Counting the bound states of the well erfc(r)

In the continuum in three dimensions, H = −∇² + V(r) (ħ = 1, mass ½), with V(r) = −600 erfc(r). For E = 0, −80 and −200, limit the number N(ℓ) of levels below E with angular momentum ℓ, and the total Σ(2ℓ + 1)N(ℓ).

Limits and their constants are rounded outwards to the digits shown (lower ones down, upper ones up), before being turned into whole counts. The tables' limits and the percentages come from the printed numbers.

In t = ln r, N(ℓ) counts the levels of −d²/dt² − q below −λ², where λ = ℓ + ½ and q = r²(E − V). At E = 0, q = 600r² erfc(r), which peaks at r ≈ 0.84. As q ≤ 99.43 ≤ 10.5², only ℓ ≤ 9 can count (Hardy). Each nodal interval needs its own share of ∫q₊^p dt, where q₊ = max(q, 0) (Bargmann for p = 1, otherwise Glaser–Martin–Grosse–Thirring):
∫q₊ dt ≈ 150.00, times 1/2, gives N ≤ 75.01/λ
∫q₊² dt ≈ 10204, times 3/16, gives N ≤ 1913.3/λ³
∫q₊⁴ dt ≈ 7.0106×10⁷, times 945/8192, gives N ≤ 8088000/λ⁷
∫√q₊ dt ≈ 22.582, times 2/π, gives N ≤ 14.38, as V is monotonic (Calogero–Cohn)
Solvable wells in t, with y ∝ r^b, give both limits. Morse's c + A(2y − y²) has ⌈(√A − √(λ² − c))/|b| − ½⌉ levels. Pöschl and Teller's c + Ay/(1 + y)² has ⌈(√(A + b²/4) − 2√(λ² − c))/b − ½⌉ levels. A negative count means none. Interval arithmetic proves:
(a) Aimed at ℓ = 6, y = (r/0.84)^(2/3) allows q ≥ −175.09 + 270(2y − y²), so N ≥ ⌈24.147 − 3√(λ² + 175.09)/2⌉.
(b) Aimed at ℓ = 0, y = (r/0.94)^(3/2) allows q ≥ −1.13 + 94(2y − y²), so N ≥ ⌈5.963 − 2√(λ² + 1.13)/3⌉.
(c) Aimed at ℓ = 6, y = (r/0.78)³ allows q ≤ 19.55 + 348y/(1 + y)², so N ≤ ⌈5.739 − 2√(λ² − 19.55)/3⌉ for λ² > 19.55.
(d) Aimed at ℓ = 0, y = (r/0.81)² allows q ≤ 400y/(1 + y)², so N ≤ ⌈9.513 − λ⌉.
The table has the three integral limits that depend on λ, which are to be rounded down, and the lettered ones, which are to be rounded up. Then come the range that all the limits prove, Calogero and Cohn's included, and the true N from a validated node count.
ℓ | p=1 | p=2 | p=4 | (a) | (b) | (c) | (d) | proved | N
0 | 150.1 | 15400 | 1040000000 | 4.28 | 5.17 | none | 9.02 | 6–10 | 7
1 | 50.1 | 567 | 474000 | 4.17 | 4.73 | none | 8.02 | 5–9 | 6
2 | 30.1 | 123 | 13300 | 3.94 | 4.15 | none | 7.02 | 5–8 | 6
3 | 21.5 | 44.7 | 1260 | 3.61 | 3.52 | none | 6.02 | 4–7 | 5
4 | 16.7 | 20.997 | 217 | 3.18 | 2.88 | 5.19 | 5.02 | 4–6 | 4
5 | 13.7 | 11.5 | 53.2 | 2.65 | 2.22 | 3.56 | 4.02 | 3–4 | 3
6 | 11.6 | 6.97 | 16.5 | 2.03 | 1.57 | 2.57 | 3.02 | 3 | 3
7 | 10.1 | 4.54 | 6.06 | 1.33 | 0.91 | 1.71 | 2.02 | 2 | 2
8 | 8.83 | 3.12 | 2.53 | 0.55 | 0.25 | 0.90 | 1.02 | 1 | 1
9 | 7.90 | 2.24 | 1.16 | −0.29 | −0.41 | 0.14 | 0.02 | 0–1 | 0
The total, 245, is bracketed by 6 + 15 + 25 + 28 + 36 + 33 + 39 + 30 + 17 = 229 and 10 + 27 + 40 + 49 + 54 + 44 + 39 + 30 + 17 + 19 = 329. For ℓ ≤ 9, Bargmann alone allows 1446, and all the integrals 662. Numerically, as λ rises from ½, N drops at λ ≈ 1.234, 2.705, 4.108, 5.464, 6.786, 8.081 and 9.355. These have Σλ ≈ 37.733 and Σλ³ ≈ 1913.0, which are 50% and 99.98% of their Lieb–Thirring limits, 75.01 and 1913.3.

At E = −80, q = 600r² erfc(r) − 80r², which peaks at r ≈ 0.63 and vanishes at 1.06. As q ≤ 57.07 ≤ 8.5², only ℓ ≤ 7 can count. The integrals are about 71.770, 2814.3, 6398200 and 14.282, so N ≤ 35.89/λ, 527.7/λ³, 738100/λ⁷ and 9.10.
(a) Aimed at ℓ = 5, y = (r/0.63)^(5/4) allows q ≥ −19.68 + 76(2y − y²), so N ≥ ⌈6.474 − 4√(λ² + 19.68)/5⌉.
(b) Aimed at ℓ = 0, y = (r/0.67)^(3/2) allows q ≥ −0.86 + 47(2y − y²), so N ≥ ⌈4.070 − 2√(λ² + 0.86)/3⌉.
(c) Aimed at ℓ = 5, y = (r/0.59)⁴ allows q ≤ 19.84 + 164y/(1 + y)², so N ≤ ⌈2.741 − √(λ² − 19.84)/2⌉ for λ² > 19.84.
(d) Aimed at ℓ = 0, y = (r/0.47)^(5/2) allows q ≤ 0.18 + 292y/(1 + y)², so N ≤ ⌈6.354 − 4√(λ² − 0.18)/5⌉.
ℓ | p=1 | p=2 | p=4 | (a) | (b) | (c) | (d) | proved | N
0 | 71.8 | 4230 | 94500000 | 2.90 | 3.36 | none | 6.15 | 4–7 | 4
1 | 23.93 | 157 | 43200 | 2.72 | 2.89 | none | 5.21 | 3–6 | 4
2 | 14.4 | 33.8 | 1210 | 2.40 | 2.29 | none | 4.39 | 3–5 | 3
3 | 10.3 | 12.4 | 115 | 1.95 | 1.65 | none | 3.58 | 2–4 | 3
4 | 7.98 | 5.80 | 19.8 | 1.41 | 1.006 | 2.43 | 2.78 | 2–3 | 2
5 | 6.53 | 3.18 | 4.85 | 0.82 | 0.35 | 1.13 | 1.97 | 1–2 | 1
6 | 5.53 | 1.93 | 1.51 | 0.17 | −0.31 | 0.38 | 1.17 | 1 | 1
7 | 4.79 | 1.26 | 0.56 | −0.50 | −0.97 | −0.27 | 0.37 | 0 | 0
The total, 94, is bracketed by 4 + 9 + 15 + 14 + 18 + 11 + 13 = 84 and 7 + 18 + 25 + 28 + 27 + 22 + 13 = 140.

At E = −200, q = 200r²(3 erfc(r) − 1), which peaks at r ≈ 0.44 and vanishes at 0.684. As q ≤ 23.29 ≤ 5.5², only ℓ ≤ 4 can count. The integrals are about 27.487, 435.58, 163930 and 8.6768, so N ≤ 13.75/λ, 81.68/λ³, 18920/λ⁷ and 5.53.
(a) Aimed at ℓ = 3, y = (r/0.44)^(3/2) allows q ≥ −4 + 27(2y − y²), so N ≥ ⌈2.964 − 2√(λ² + 4)/3⌉.
(b) Aimed at ℓ = 0, y = (r/0.41)^(3/2) allows q ≥ −1.24 + 20(2y − y²), so N ≥ ⌈2.481 − 2√(λ² + 1.24)/3⌉.
(c) Aimed at ℓ = 3, y = (r/0.41)⁴ allows q ≤ 7.5 + 68y/(1 + y)², so N ≤ ⌈1.622 − √(λ² − 7.5)/2⌉ for λ² > 7.5.
(d) Aimed at ℓ = 0, y = (r/0.35)^(5/2) allows q ≤ 0.13 + 108y/(1 + y)², so N ≤ ⌈3.687 − 4√(λ² − 0.13)/5⌉.
ℓ | p=1 | p=2 | p=4 | (a) | (b) | (c) | (d) | proved | N
0 | 27.5 | 654 | 2430000 | 1.58 | 1.66 | none | 3.41 | 2–4 | 3
1 | 9.17 | 24.3 | 1110 | 1.29 | 1.23 | none | 2.53 | 2–3 | 2
2 | 5.50 | 5.23 | 30.999 | 0.82 | 0.65 | none | 1.71 | 1–2 | 1
3 | 3.93 | 1.91 | 2.95 | 0.27 | 0.03 | 0.54 | 0.91 | 1 | 1
4 | 3.06 | 0.90 | 0.51 | −0.32 | −0.61 | −0.16 | 0.10 | 0 | 0
The total, 21, is bracketed by 2 + 6 + 5 + 7 = 20 and 4 + 9 + 10 + 7 = 30.

Where the rounded working above lands on a short decimal, the bound is taken one unit further out, to allow for the digits not shown.